# A lower bound from separate bonds, with squares for the couplings between them: one C–C π bond and one C–Cl σ bond of the anion [C-]#CCl

The anion C₂Cl⁻ (SMILES [C-]#CCl, with its heavy atoms numbered from the left). Bond lengths in Å: C1–C2 1.21; C2–Cl 1.82. We keep 4 electrons in 4 atom-centred combinations of RHF/cc-pVDZ orbitals, and freeze the other 26. They are 1 = sp(C2→Cl), 2 = sp(Cl→C2), 3 = p(C1), 4 = p(C2). Only the Coulomb integrals (pp|qq) and the larger exchange integrals (pq|pq) are kept, and the mean field of the others is included in h.

H = Σ h_pq E_pq + ½ Σ (pq|rs) (E_pq E_rs − δ_qr E_ps), where E_pq = a†_p↑ a_q↑ + a†_p↓ a_q↓. It is defined by these rounded integrals, in units of 5 millihartree, with h_pq = h_qp and (pq|rs) = (qp|rs) = (rs|pq). Any others are zero.
h11 = −338, h22 = −283, h33 = −173, h44 = −270, h12 = −64, h34 = −38
(11|11) = 158, (11|22) = 86, (11|33) = 62, (11|44) = 119, (22|22) = 129, (22|33) = 39, (22|44) = 64, (33|33) = 123, (33|44) = 71, (44|44) = 123
(14|14) = 13

Proved bounds are rounded outwards, the gaps between them come from the printed numbers, and a number after “at most” is rounded up. Means, estimates and other approximate numbers below are rounded one at a time, so a list of them can miss its exact total in the last digit, and one that shows as zero may just be small. The bounds and gains that are used to compare choices come from unrounded coefficients, so a proof with rounded ones can differ from them. Choices that are combined are tuned again together, so their gains do not simply add.

The aim is to bound the lowest energy E of 4 electrons from below, while solving nothing larger than two orbitals. Write E12 for E_pq with p = 1 and q = 2, n1 = E11, T12 = E12 + E21, d1 = n1 (n1 − 1)/2 for double occupation, and |X|² = X†X.

An exchange integral K = (pq|pq) contributes −½ K n_p n_q − 2K S_p·S_q + K P_pq to H, where S_p is the spin in orbital p and P_pq = (E_pq² + E_qp²)/2 moves a pair. Between fragments, count its first term as part of the Coulomb repulsion.

## Choosing the fragments

Keep together pairs of orbitals that form bonds in the Hartree–Fock state, and give each fragment the number of electrons that it has there, rounded:
A: orbitals 1 and 2, joined by h12 = −64, with two electrons
B: orbitals 3 and 4, joined by h34 = −38, with two electrons
Solving each bond in the mean field of the rest gives occupations near m = (0.8, 1.2, 0.8, 1.2). The potential that these put on each orbital from the other fragments is (184.6, 108, 96.4, 166.8). Measure each fragment's excess of electrons Q, and each bond's dipole D, from them:
QA = n1 + n2 − 2, QB = n3 + n4 − 2
DA = (n1 − n2)/2 + 0.2, DB = (n3 − n4)/2 + 0.2

Then, with the mean field's double counting as the constant,
H = −277.28 + HA + HB + W − 26 S1·S4 + 13 P14
HA = −153.4 n1 − 175 n2 + 158 d1 + 129 d2 + 86 n1 n2 − 64 T12
HB = −76.6 n3 − 103.2 n4 + 123 d3 + 123 d4 + 71 n3 n4 − 38 T34
W = 69.375 QA QB − 37.75 QA DB + 35.75 QB DA − 25.5 DA DB

## A trial state

Each bond's lowest singlet comes from a 3 × 3 matrix. With the electrons created in the order of their orbitals, up before down, the fragments' states are close to
φA = 32|20⟩ + 50|↑↓⟩ − 50|↓↑⟩ + 50|02⟩, with ⟨HA⟩ ≈ −348.01 and ⟨DA²⟩ ≈ 0.38
φB = 28|20⟩ + 50|↑↓⟩ − 50|↓↑⟩ + 46|02⟩, with ⟨HB⟩ ≈ −165.39 and ⟨DB²⟩ ≈ 0.34
From the unrounded means, their product Φ has an energy of about −790.70. Mixing in a little of what the couplings do to it, in amounts that are tuned numerically with the whole of H, gives
ψ = (1 + 0.09 DA DB) Φ
and summing exactly over its determinants shows that E ≤ −791.02.

## A first bound

Each P_pq − 2 S_p·S_q is at least −1, as its two parts act on different occupations, so the exchange contributes at least −13. W has only cross terms, and since 2xy ≥ −x² − y², it becomes a sum of squares once enough of each Q² and D² is added. What is added is subtracted from that fragment's Hamiltonian. The amounts are tuned numerically. A Q² costs nothing so long as the fragment still prefers its own number of electrons, but a D² costs its mean value, so the tuning keeps those small.

Completing squares exactly, with the last Q eliminated, confirms that
W + 70.5 QA² + 54.3 QB² + 24.3 DA² + 25.7 DB² ≥ 0.
Subtract from each fragment's Hamiltonian all the terms that were added for it to complete squares, and also μQ, with μ = 23, which changes nothing as the Q add up to zero. Its lowest levels with each number of electrons, rounded down, are then these.

| fragment | 0 | 1 | 2 | 3 | 4 |
| --- | --- | --- | --- | --- | --- |
| A | −236.98 | −283.03 | −357.92 | −344.84 | −354.78 |
| B | −172.23 | −167.52 | −175.03 | −128.32 | −93.83 |

Adding the lowest of each gives E ≥ −277.28 − 13 − 357.92 − 175.03 = −823.23.

The lower bound is at most 32.21 below the upper bound. Evaluating each nonnegative part in ψ shows where that slack lies.

| part | slack |
| --- | --- |
| the bound on the exchange | 13.00 |
| the quadratic form | 17.49 |
| fragment A, above its lowest level | 0.72 |
| fragment B, above its lowest level | 1.01 |
| rounding of the total and of the rows above | −0.01 |

## What to improve

The couplings lower the energy from Φ to ψ by only about 0.32, as they act at second order, while this bound pays for them at first order. The cure is to use squares whose large part gives zero on Φ.

With the best coefficients, better squares would gain this much (computed, not proved).

| better squares for | gain |
| --- | --- |
| the exchange | 8.15 |
| the dipoles | 18.19 |

Treat the exchange and the dipoles. Together they could gain about 29.33.

Besides rounding, two things can make a proof fall short: its tuning leaves safety margins, and it doesn't split a coupling between two fragments if either unrounded part would be under a fifth of it.

## Squares for the exchange

The spin S_p of one orbital in a bond turns the bond's singlet into its triplet. So does the anti-Hermitian spin current S_pq − S_qp, where S_pq = ½ a_p† σ a_q with σ the Pauli matrices. A combination Y of the two annihilates the singlet if, apart from its sign, the current's coefficient is the covalent amplitude divided by the sum of the ionic ones. Rounding that gives
Y1 = S1 − 0.61(S12 − S21)
Y4 = S4 + 0.68(S34 − S43)

For a spin S_r in another fragment, summing over components, |α Y_p + ½ τ S_r|²/α = τ S_p·S_r + α |Y_p|² + (τ²/4α) S_r², and α can grow until an excited level of p's fragment comes down to its ground state. With tuned values, and rounding up,
−18 S1·S4 + 53|Y1|² + 1.53 S4² ≥ 0
−8 S1·S4 + 21|Y4|² + 0.77 S1² ≥ 0

Removing a pair from orbital p, with b_p = a_p↓ a_p↑, either starts from Q > 0 in its fragment or ends at Q < −1. With brackets for the projectors on these, and e_p = 1 − n_p + d_p for an empty orbital, the squares |α b_p [Q > 0] + τ b_q|²/α + |α′ b_p† [Q < −1] + τ b_q†|²/α′ give, after rounding up,
5 P14 + 37 d1 [QA > 0] + 0.68 d4 + 52 e1 [QA < −1] + 0.49 e4 ≥ 0
8 P14 + 108 d4 [QB > 0] + 0.6 d1 + 71 e4 [QB < −1] + 0.91 e1 ≥ 0

## Squares for the dispersion

Give half of each product of two dipoles to each of its bonds. The terms of W with a dipole are then Σ D V, where the fields are
VA = 35.75 QB − 12.75 DB
VB = −37.75 QA − 12.75 DA
D doesn't vanish on a bond's state φ, but the anti-Hermitian current E_pq − E_qp excites φ in nearly the same way. So R = D + y (E_pq − E_qp) nearly annihilates it, when y minimizes the length of Rφ:
RA = DA − 0.4(E12 − E21), with ⟨|RA|²⟩ ≈ 0.002 in φA
RB = DB − 0.36(E34 − E43), with ⟨|RB|²⟩ ≈ 0.004 in φB
The current drops out of the cross term of the square w |R + V/2w|² = w |R|² + D V + V²/4w, because it commutes with V. That replaces D V by −V²/4w, a polarization energy, and subtracts w |R|² from the bond's Hamiltonian. So w can grow until that brings one of the bond's other levels down to φ. Tuning all the coefficients together gives w = 74.2 for A and w = 58.7 for B. What is left of W is its terms with two Q, which we call W′.

## The improved bound

Completing squares exactly, with the last Q eliminated, confirms that
W′ − VA²/296.8 − VB²/234.8 + 71.1 QA² + 21.1 QB² + 1.3 DA² + 1.1 DB² ≥ 0.
Subtract from each fragment's Hamiltonian all the terms that were added for it to complete squares, and also μQ, with μ = −3, which changes nothing as the Q add up to zero. Its lowest levels with each number of electrons, rounded down, are then these.

| fragment | 0 | 1 | 2 | 3 | 4 |
| --- | --- | --- | --- | --- | --- |
| A | −346.33 | −333.52 | −349.41 | −348.06 | −344.82 |
| B | −164.29 | −166.29 | −167.02 | −165.46 | −19.08 |

Adding the lowest of each gives E ≥ −277.28 − 349.41 − 167.02 = −793.71.

The lower bound is at most 2.69 below the upper bound. Evaluating each nonnegative part in ψ shows where that slack lies.

| part | slack |
| --- | --- |
| the squares for S1·S4 | 1.07 |
| the squares for P14 | 0.57 |
| the square with RA | 0.17 |
| the square with RB | 0.28 |
| the quadratic form | 0.42 |
| fragment A, above its lowest level | 0.09 |
| fragment B, above its lowest level | 0.09 |

## Result

So −793.71 ≤ E ≤ −791.02 is proved for this Hamiltonian. The window is 2.69 wide (about 13 millihartree). Diagonalizing in floating point gives E ≈ −791.39, which isn't part of the proof.

# The same method for 8 electrons in 6 orbitals of methylglyoxal

Methylglyoxal (C₃H₄O₂, SMILES CC(=O)C=O, with its heavy atoms numbered from the left). Bond lengths in Å: C4–O5 1.20; C4–H9 1.11. We keep 8 electrons in 6 atom-centred combinations of RHF/6-31G orbitals, and freeze the other 30. They are 1 = p(C4), 2 = p(O5), 3 = p′(O5), 4 = p(O3), 5 = sp(C4→H9), 6 = s(H9). Only the Coulomb integrals (pp|qq) and the larger exchange integrals (pq|pq) are kept, and the mean field of the others is included in h. Off-diagonal elements of h that are smaller than 20 millihartree are dropped.

H = Σ h_pq E_pq + ½ Σ (pq|rs) (E_pq E_rs − δ_qr E_ps), where E_pq = a†_p↑ a_q↑ + a†_p↓ a_q↓. It is defined by these rounded integrals, in units of 10 millihartree, with h_pq = h_qp and (pq|rs) = (qp|rs) = (rs|pq). Any others are zero.
h11 = −298, h22 = −338, h33 = −339, h44 = −241, h55 = −316, h66 = −241, h12 = −18, h34 = −2, h35 = 14, h36 = −5, h46 = 2, h56 = −41
(11|11) = 64, (11|22) = 37, (11|33) = 36, (11|44) = 23, (11|55) = 63, (11|66) = 38, (22|22) = 81, (22|33) = 72, (22|44) = 16, (22|55) = 35, (22|66) = 24, (33|33) = 78, (33|44) = 16, (33|55) = 36, (33|66) = 25, (44|44) = 76, (44|55) = 23, (44|66) = 21, (55|55) = 83, (55|66) = 50, (66|66) = 81
(15|15) = 7, (23|23) = 4

The aim is to bound the lowest energy E of 8 electrons from below, while solving nothing larger than two orbitals.

## Choosing the fragments

Keep together pairs of orbitals that form bonds in the Hartree–Fock state, and give each fragment the number of electrons that it has there, rounded:
A: orbitals 1 and 2, joined by h12 = −18, with two electrons
B: orbital 3, with two electrons
C: orbital 4, with two electrons
F: orbitals 5 and 6, joined by h56 = −41, with two electrons
Solving each bond in the mean field of the rest gives occupations near m = (0.8, 1.2, 2, 2, 1.1, 0.9). The potential that these put on each orbital from the other fragments is (217.65, 232.1, 206.9, 113.8, 207.6, 151.2). Measure each fragment's excess of electrons Q, and each bond's dipole D, from them:
QA = n1 + n2 − 2, QB = n3 − 2, QC = n4 − 2, QF = n5 + n6 − 2
DA = (n1 − n2)/2 + 0.2, DF = (n5 − n6)/2 − 0.1

Then, with the mean field's double counting as the constant,
H = −729.24 + HA + HB + HC + HF + W − 2 T34 + 14 T35 − 5 T36 + 2 T46 − 14 S1·S5 + 7 P15 − 8 S2·S3 + 4 P23
HA = −80.35 n1 − 105.9 n2 + 64 d1 + 81 d2 + 37 n1 n2 − 18 T12
HB = −132.1 n3 + 78 d3
HC = −127.2 n4 + 76 d4
HF = −108.4 n5 − 89.8 n6 + 83 d5 + 81 d6 + 50 n5 n6 − 41 T56
W = 53 QA QB + 19.5 QA QC + 39.125 QA QF + 16.25 QA DF + 16 QB QC + 30.5 QB QF − 34 QB DA + 11 QB DF + 22 QC QF + 7 QC DA + 2 QC DF + 19.25 QF DA + 10.5 DA DF

## A trial state

Each bond's lowest singlet comes from a 3 × 3 matrix. With the electrons created in the order of their orbitals, up before down, the fragments' states are close to
φA = 23|20⟩ + 50|↑↓⟩ − 50|↓↑⟩ + 43|02⟩, with ⟨HA⟩ ≈ −173.06 and ⟨DA²⟩ ≈ 0.29
φB = |2⟩, with ⟨HB⟩ ≈ −186.20
φC = |2⟩, with ⟨HC⟩ ≈ −178.40
φF = 49|20⟩ + 50|↑↓⟩ − 50|↓↑⟩ + 35|02⟩, with ⟨HF⟩ ≈ −217.00 and ⟨DF²⟩ ≈ 0.40
From the unrounded means, their product Φ has an energy of about −1483.89. Mixing in a little of what the couplings do to it, in amounts that are tuned numerically with the whole of H, gives
ψ = (1 − 0.06 DA DF − 0.15 E53 + 0.01 E54 + 0.07 E63 − 0.02 E64) Φ
and summing exactly over its determinants shows that E ≤ −1487.81.

## A first bound

Each T lies between −2 and 2, so the hops between fragments contribute at least −46. Each P_pq − 2 S_p·S_q is at least −1, as its two parts act on different occupations, so the exchange contributes at least −11.

Completing squares exactly, with the last Q eliminated, confirms that
W + 20.7 QA² + 47.3 QB² + 45.3 QC² + 45.5 QF² + 20.4 DA² + 7.7 DF² ≥ 0.
Subtract from each fragment's Hamiltonian all the terms that were added for it to complete squares, and also μQ, with μ = 2, which changes nothing as the Q add up to zero. Its lowest levels with each number of electrons, rounded down, are then these.

| fragment | 0 | 1 | 2 | 3 | 4 |
| --- | --- | --- | --- | --- | --- |
| A | −79.62 | −137.74 | −180.01 | −179.50 | −167.12 |
| B | −185.20 | −177.40 | −186.20 | none | none |
| C | −177.20 | −170.50 | −178.40 | none | none |
| F | −178.08 | −186.48 | −220.18 | −206.49 | −218.48 |

Adding the lowest of each gives E ≥ −729.24 − 46 − 11 − 180.01 − 186.2 − 178.4 − 220.18 = −1551.03.

The lower bound is at most 63.22 below the upper bound.

| part | slack |
| --- | --- |
| the bound on the hops | 38.40 |
| the bound on the exchange | 11.00 |
| the quadratic form | 11.66 |
| fragment A, above its lowest level | 1.03 |
| fragment B, above its lowest level | 0.38 |
| fragment C, above its lowest level | 0.01 |
| fragment F, above its lowest level | 0.72 |
| rounding of the total and of the rows above | 0.02 |

## What to improve

The couplings lower the energy from Φ to ψ by only about 3.92, as they act at second order, while this bound pays for them at first order.

For the hops, it may help to use each bond's bonding and antibonding orbitals, which are nearly full and nearly empty unless the bond is stretched. Name them after the bond, with a star for antibonding. Before normalizing, simple ones are
A = (3, 4) and A* = (4, −3) on orbitals 1 and 2, with ⟨nA*⟩ ≈ 0.09 in φA
F = (1, 1) and F* = (1, −1) on orbitals 5 and 6, with ⟨nF*⟩ ≈ 0.03 in φF
Between the normalized orbitals, the hops are
−2 T(3, 4) + (9/√2) T(3, F) + (19/√2) T(3, F*) + (2/√2) T(4, F) − (2/√2) T(4, F*)

With the best coefficients, better squares would gain this much (computed, not proved).

| better squares for | gain |
| --- | --- |
| the hops as they stand | 29.07 |
| the hops in terms of bonding and antibonding orbitals | 32.51 |
| the exchange | 8.74 |
| the dipoles | 9.33 |

Combined with the exchange and the dipoles, the two ways of treating the hops would gain about 44.63 and 47.65 in all, when tuned together. Treat the hops in terms of bonding and antibonding orbitals, the exchange and the dipoles.

## Squares for the hops that Pauli's principle blocks

A hop τ T between two nearly full orbitals p and q can hardly act. Summing over spin, |α a_p† − τ a_q†|²/α = τ T_pq + α (2 − n_p) + (τ²/α)(2 − n_q), in which both new terms nearly vanish on Φ. Between two nearly empty orbitals, use |α a_p + τ a_q|²/α in the same way. With α tuned, and rounding up,
−2 T(3, 4) + 0.37(2 − n3) + 11(2 − n4) ≥ 0
(9/√2) T(3, F) + 3.9(2 − n3) + 10.4(2 − nF) ≥ 0
(2/√2) T(4, F) + 5(2 − n4) + 0.4(2 − nF) ≥ 0

## Squares for the charge transfer

Let [Q > 0] and [Q < 0] project on too many and too few electrons in the fragment of orbital p. Removing an electron from p either starts from Q > 0 or ends at Q < 0, so, summing over spin,
|α a_p [Q > 0] + τ a_q|²/α + |α′ a_p† [Q < 0] − τ a_q†|²/α′ = τ T_pq + α n_p [Q > 0] + (τ²/α) n_q + α′ (2 − n_p) [Q < 0] + (τ²/α′)(2 − n_q).
The terms with α and α′ act only on ionized fragments, whose levels have room to come down. A hop's coefficient can be split into a part τ for each of its ends, to use the room in both fragments. With tuned values, and rounding up,
(19/√2) T(3, F*) + 31.6 nF* [QF > 0] + 5.72 n3 + 18.2(2 − nF*) [QF < 0] + 9.92(2 − n3) ≥ 0
−(2/√2) T(4, F*) + 11(2 − n4) [QC < 0] + 0.19(2 − nF*) ≥ 0

## Squares for the exchange

The spin S_p of one orbital in a bond turns the bond's singlet into its triplet. So does the anti-Hermitian spin current S_pq − S_qp, where S_pq = ½ a_p† σ a_q with σ the Pauli matrices. A combination Y of the two annihilates the singlet if, apart from its sign, the current's coefficient is the covalent amplitude divided by the sum of the ionic ones. Rounding that gives
Y2 = S2 + 0.76(S12 − S21)
Y5 = S5 − 0.6(S56 − S65)

The spin of a filled or empty orbital gives zero on Φ as it is, so there Y_p = S_p. With tuned values, and rounding up,
−14 S1·S5 + 8.05|Y5|² + 6.09 S1² ≥ 0
−5 S2·S3 + 2.59|Y2|² + 2.42 S3² ≥ 0
−3 S2·S3 + 1.5 S3² + 1.5 S2² ≥ 0

Removing a pair from orbital p, with b_p = a_p↓ a_p↑, either starts from Q > 0 in its fragment or ends at Q < −1. With brackets for the projectors on these, and e_p = 1 − n_p + d_p for an empty orbital, the squares |α b_p [Q > 0] + τ b_q|²/α + |α′ b_p† [Q < −1] + τ b_q†|²/α′ give
7 P15 + 16.5 d5 [QF > 0] + 2.97 d1 + 21.3 e5 [QF < −1] + 2.31 e1 ≥ 0
4 P23 + 5.61 e3 [QB < −1] + 2.86 e2 ≥ 0

## Squares for the dispersion

The terms of W with a dipole are then Σ D V, where the fields are
VA = −34 QB + 7 QC + 19.25 QF + 5.25 DF
VF = 16.25 QA + 11 QB + 2 QC + 5.25 DA
D doesn't vanish on a bond's state φ, but the anti-Hermitian current E_pq − E_qp excites φ in nearly the same way. So R = D + y (E_pq − E_qp) nearly annihilates it, when y minimizes the length of Rφ:
RA = DA − 0.32(E12 − E21), with ⟨|RA|²⟩ ≈ 0.007 in φA
RF = DF − 0.41(E56 − E65), with ⟨|RF|²⟩ ≈ 0.002 in φF
Tuning all the coefficients together gives w = 36.2 for A and w = 29.5 for F.

## The improved bound

Completing squares exactly, with the last Q eliminated, confirms that
W′ − VA²/144.8 − VF²/118 + 26.8 QA² + 35.3 QB² + 15 QC² + 19.4 QF² + 0.9 DA² + 2.5 DF² ≥ 0.
Subtract from each fragment's Hamiltonian all the terms that were added for it to complete squares, and also μQ, with μ = −7.8, which changes nothing as the Q add up to zero. Its lowest levels with each number of electrons, rounded down, are then these.

| fragment | 0 | 1 | 2 | 3 | 4 |
| --- | --- | --- | --- | --- | --- |
| A | −129.46 | −156.29 | −178.69 | −179.05 | −175.56 |
| B | −190.79 | −198.05 | −197.64 | none | none |
| C | −129.60 | −177.00 | −178.40 | none | none |
| F | −173.20 | −219.04 | −218.95 | −217.67 | −174.42 |

Adding the lowest of each gives E ≥ −729.24 − 179.05 − 198.05 − 178.4 − 219.04 = −1503.78.

The lower bound is at most 15.97 below the upper bound.

| part | slack |
| --- | --- |
| the squares for T(3, 4) | 0.00 |
| the squares for T(3, F) | 0.68 |
| the squares for T(3, F*) | 5.36 |
| the squares for T(4, F) | 0.01 |
| the squares for T(4, F*) | 0.26 |
| the squares for S1·S5 | 3.14 |
| the squares for P15 | 1.24 |
| the squares for S2·S3 | 0.89 |
| the squares for P23 | 0.20 |
| the square with RA | 1.18 |
| the square with RF | 0.12 |
| the quadratic form | 1.27 |
| fragment A, above its lowest level | 0.63 |
| fragment B, above its lowest level | 0.39 |
| fragment C, above its lowest level | 0.00 |
| fragment F, above its lowest level | 0.60 |

## Result

So −1503.78 ≤ E ≤ −1487.81 is proved for this Hamiltonian. The window is 15.97 wide (about 160 millihartree). Diagonalizing in floating point gives E ≈ −1488.38, which isn't part of the proof.